Three bosons in a triple well, in one dimension

Three bosons (ħ = m = 1) move in the continuum on the whole line, in the potential v(x) = −5 exp(−(x + 3)²) − 5.5 exp(−x²) − 6 exp(−(x − 3)²). They have the Gaussian repulsion w(r) = exp(−4r²). E is the lowest level, and E′ the second level.

Bounds, including those on v, orbital energies and Onsager's cost, are rounded outwards (lower ones down, upper ones up). Gaps come from the printed numbers.

Cutting the line at ±7 with Neumann conditions can only lower E, and v ≥ −0.001 outside. With one, two or three particles out there, their repulsion dropped and the rest bounded as below, the energy is at least −8.522 − 0.001 = −8.523, −4.466 − 2 × 0.001 = −4.468 or −3 × 0.001 = −0.003. So a lower bound for |x| < 7 holds on the whole line, up to −8.523.

Inside the cuts, orbitals 1 to 8 have energies of at least −4.466, −4.048, −3.617, −1.950, −1.619, −1.218, −0.315, −0.001. Dropping w gives E ≥ −3 × 4.466 = −13.398.

Onsager: w is positive definite, so the three particles with countercharges 0, 0.6 and 1.2 at −3, 0 and 3 have energy ≥ 0, self-terms included. In place of their repulsion, v gains 0.6w(|x|) + 1.2w(|x − 3|), at a cost of ½(3 + 0² + 0.6² + 1.2²)w(0) + 0.72w(3) ≤ 2.401. The new levels inside the cuts give E ≥ −3 × 3.735 − 2.401 = −13.606, worse than dropping w.

A preliminary trial state gives E ≤ −12.49. Bazley's inequality w ≥ P[P(w + c)⁻¹P]⁻¹P − c holds for any projection P and shift c > 0. If P keeps the orbital products with energy under the cutoff −12.49 + 3c, all others stay at or above −12.49, and a finite matrix gives the bound. Projected singly, the pairs in the orbitals (1,1,1), even or odd under exchange, would trade means for harmonic means:
pair | number | ⟨w⟩ | 1/⟨1/(w + 0.3)⟩ − 0.3
(1,1) even | 3 | 0.502 | 0.319
First order is about −13.398 + 3 × 0.502 ≈ −11.892. The cutoff −11.59 keeps eight states and gives −12.663. The best trial state's main configurations in the first eight orbitals have these uncertified weights.
orbitals | energy | in that matrix's lowest state | in the best trial state (hard-wall orbitals)
(1,1,2) | −2 × 4.466 − 4.048 = −12.980 | 0.9616 | 0.9798
(1,1,1) | −3 × 4.466 = −13.398 | 0.0382 | 0.0159
(1,2,7) | −4.466 − 4.048 − 0.315 = −8.829 | left out | 0.0011
(1,2,2) | −4.466 − 2 × 4.048 = −12.562 | 0.0002 | 0.0007
(2,4,4) | −4.048 − 2 × 1.950 = −7.948 | left out | 0.0005
(2,4,5) | −4.048 − 1.950 − 1.619 = −7.617 | left out | 0.0003
(1,2,8) | −4.466 − 4.048 − 0.001 = −8.515 | left out | 0.0003
all others | – | under 0.0005 | 0.0014

Rayleigh–Ritz with walls at ±7 gives upper bounds, and gaps are relative to w's effect, 0.901.
c | cutoff | Neumann states | lower | upper | gap | time
0.3 | −11.59 | 8 | −12.67 | −12.47 | 22% | 20 ms
1 | −9.49 | 21 | −12.567 | −12.479 | 9.8% | 30 ms
2 | −6.49 | 80 | −12.519 | −12.491 | 3.1% | 30 ms
3 | −3.49 | 218 | −12.508 | −12.494 | 1.6% | 50 ms
7 | 8.51 | 1539 | −12.4987 | −12.4974 | 0.14% | 1.1 s
At the fixed cutoff −3.49, c = 0.15 gives −12.600, c = 1.5 gives −12.518, c = 3 gives −12.508 and c = 3.3 gives only the omitted states' −3.49 − 3 × 3.3 = −13.39. Altogether −12.4987 ≤ E ≤ −12.4974.

The same method encloses the other states.
state | bound without w (inside the cuts) | main orbitals and weight | lower | upper | minus E
second level | −12.980 | (1,2,3), 71% | −12.15094 | −12.15071 | [0.34646, 0.34799]
third level | −12.562 | (1,2,2), 69% | −12.0806 | −12.0773 | [0.4168, 0.4214]

Other repulsions give:
w | E | E′ − E
0.1 exp(−4r²) | [−13.24564, −13.24550] | [0.31810, 0.31842]
0.25 exp(−4r²) | [−13.02612, −13.02534] | [0.17414, 0.17612]
0.5 exp(−4r²) | [−12.7473, −12.7427] | [0.0878, 0.1020]
1.5 exp(−4r²) | [−12.289, −12.263] | [0.12689, 0.15343]